Bounds on the magnetization curve of the spin-3/2 Heisenberg antiferromagnet on the Kekulé honeycomb lattice, J = (1/2, 1)

Spins 3/2 sit on the infinite Kekulé honeycomb lattice. Its 2D cell has six sites (A1 to A6), and A6(0,−1) is A6 shifted by (0,−1) cells. Each cell's nine bonds form two symmetry classes:
class 1, J₁ = 1/2: A1–A2, A1–A4, A2–A3, A3–A6, A4–A5, A5–A6 (making hexagons)
class 2, J₂ = 1: A1–A6(0,−1), A2–A5(1,−1), A3–A4(1,0) (making dimers)
H = Σ J Sᵢ·Sⱼ − h Σ Sᶻᵢ counts each bond once, with ħ = 1. Bound the ground-state energy per site e at every h ≥ 0, and the field h* at which all spins become polarized.

Decimal bounds and ranges are rounded outwards (lower ends down, upper ends up). Gaps come from the rounded bounds.

Let c₁, c₂ be the mean of ⟨S·S⟩ over each class, and m that of ⟨Sᶻ⟩. Then e = (1/2)c₁ + (1/2)c₂ − hm. A piece with total spin T has Tᶻ ≤ T, so any rising line under its levels, plotted against T, is an operator inequality in Tᶻ. Averaged over the piece's symmetry copies, it holds for these means in any state. S₁, S₂, … are a piece's spins as listed, and a sum of spins shares its letter with its quantum number.

The bond A1–A2 has levels −15/4, −11/4, −3/4, 9/4 at T = 0, 1, 2, 3, so c₁ ≥ max[−15/4, 2m − 15/4, 4m − 19/4, 6m − 27/4].
The bond A1–A6(0,−1) likewise gives c₂ ≥ max[−15/4, 2m − 15/4, 4m − 19/4, 6m − 27/4].
(a) On the three-arm star {A1, A2, A4, A6(0,−1)}, K = S₂+S₃+S₄ and T = S₁+K give S₁·K = (1/2)T(T+1) − (1/2)K(K+1) − 15/8. Its lowest level for each T is −15/4, −21/4, −27/4, −33/4, −17/4, 3/4, 27/4 at T = 0, 1, 2, 3, 4, 5, 6, and Tᶻ averages to 4m. So
  2c₁ + c₂ ≥ max[−33/4, 16m − 81/4, 20m − 97/4, 24m − 117/4].

Minimizing e under these, with c₁ ≤ 9/4, c₂ ≤ 9/4 and |m| ≤ 3/2, gives a broken line:
h | optimal c₁, c₂ | optimal m | e ≥
0 to 1/2 | −9/4, −15/4 | 0 | −3
1/2 to 4 | −11/4, −11/4 | 1/2 | −11/4 − (1/2)h
4 to 6 | −3/4, −3/4 | 1 | −3/4 − h
above 6 | 9/4, 9/4 | 3/2 | 9/4 − (3/2)h
As e is concave in h, and its slope is at least −3/2, only the corners need proof, each by a positive combination of the inequalities:
  h = 0: e = (1/4)c₂ + (1/4)(2c₁ + c₂) ≥ −15/16 − 33/16 = −3
  h = 1/2: e = (1/4)(c₂ − 2m) + (1/4)(2c₁ + c₂) ≥ −15/16 − 33/16 = −3
  h = 4: e = (1/2)(c₁ − 4m) + (1/2)(c₂ − 4m) ≥ −19/8 − 19/8 = −19/4
  h = 6: e = (1/2)(c₁ − 6m) + (1/2)(c₂ − 6m) ≥ −27/8 − 27/8 = −27/4

Trial states give upper bounds. In the cone state the spins have azimuth 0° at A1, 180° at A2, 0° at A3, 180° at A4, 0° at A5, 180° at A6 in every cell, and one polar angle θ. So e ≤ −(9/4) sin²θ + (9/4) cos²θ − (3/2)h cos θ, which is least at cos θ = (1/6)h, up to 1.
State 1 has A1, A3 and A5 down and the rest up: c₁ = −9/4, c₂ = −9/4 and m = 0, so e ≤ −9/4.
State 2 has all spins up: c₁ = 9/4, c₂ = 9/4 and m = 3/2, so e ≤ 9/4 − (3/2)h.

The pieces are added one at a time below. Gaps are relative to 2.250, the size of the trial energy at h = 0. The last column is what the inequalities allow once e is at most the trial energy, before that is rounded.
h | e ≥ from bonds | with (a) | e ≤ | gap | m over its saturated value
0 | −3.750 | −3.000 | −2.250 (state 1) | 33% | ≤ 0.42
1 | −3.750 | −3.250 | −2.375 (cone) | 39% | ≤ 0.53
2 | −3.750 | −3.750 | −2.750 (cone) | 44% | ≤ 0.67
3 | −4.250 | −4.250 | −3.375 (cone) | 39% | 0.10 to 0.75
4 | −4.750 | −4.750 | −4.250 (cone) | 22% | 0.23 to 0.84
5 | −5.750 | −5.750 | −5.375 (cone) | 17% | 0.41 to 0.92

Above h = 6 the lower bound equals the polarized state's energy, so h* ≤ 6. The cone is lower than that state up to h = 6. So h* = 6 exactly.